Onsager's bound for 40 ions in a quartic trap

40 classical point ions move in three dimensions, each of charge q = 1. A pair at distance r has the energy qq′/r, and the trap gives each particle ρ⁴/4 − 4ρ²/2, where ρ is its distance from the centre. Enclose the lowest energy E₀.

Bounds are rounded outwards (lower ones down, upper ones up). Gaps come from the printed bounds.

Onsager's idea is to smear each charge over a ball of radius a. By Newton's theorem that can only lower the repulsions, and it adds the self-energy 3q²/(5a). The result is a charged fluid, whose energy is convex in its density, so it can't lie below the fluid's equilibrium.

Averaging over the ball takes ρ² to ρ² + (3/5)a² and ρ⁴ to ρ⁴ + 2a²ρ² + (3/7)a⁴. With a = 0.58 (the best in a scan by steps of 0.01), a ball in the well W = ρ⁴/4 − 4.3364ρ²/2 thus has the true trap energy minus 0.42550. In equilibrium Gauss's law puts the charge y = ρ²W′ = ρ⁵ − 4.3364ρ³ within ρ, so the fluid runs from ρ = 2.0824 to R = 2.58117, where y = 40. Its energy ∫ (y/ρ + W) dy is the rise of 0.694444ρ⁹ − 6.96921ρ⁷ + 16.9239ρ⁵ between them, which is 160.239 with the unrounded edges and coefficients. Correcting 40 trap energies, and removing 40 self-energies of 1.0345, gives E₀ ≥ 135.87. These other radii do worse:
a | coefficient of ρ²/2 | inner edge | outer edge | self-energy | lower bound
0.28 | −4.0784 | 2.02 | 2.549 | 2.1429 | 107.2
0.38 | −4.1444 | 2.036 | 2.557 | 1.5789 | 125.7
0.48 | −4.2304 | 2.057 | 2.568 | 1.25 | 133.6
0.68 | −4.4624 | 2.112 | 2.597 | 0.8824 | 134.3
0.78 | −4.6084 | 2.147 | 2.616 | 0.7692 | 129.9
0.98 | −4.9604 | 2.227 | 2.661 | 0.6122 | 114.9

The best of 300 numerical descents gives 135.87 ≤ E₀ ≤ 143.86. Its particles lie at these ρ:
fluid | crystal | 2a | median distance to the nearest particle
2.08–2.58 | 40 at 2.31 | 1.16 | 1.29

No two balls overlap in it, so the whole gap is the smeared crystal's energy above the fluid's. Relative to the correlation energy, 53.84, by which the crystal undercuts the 197.70 of a fluid in the true trap, the gap is 15%.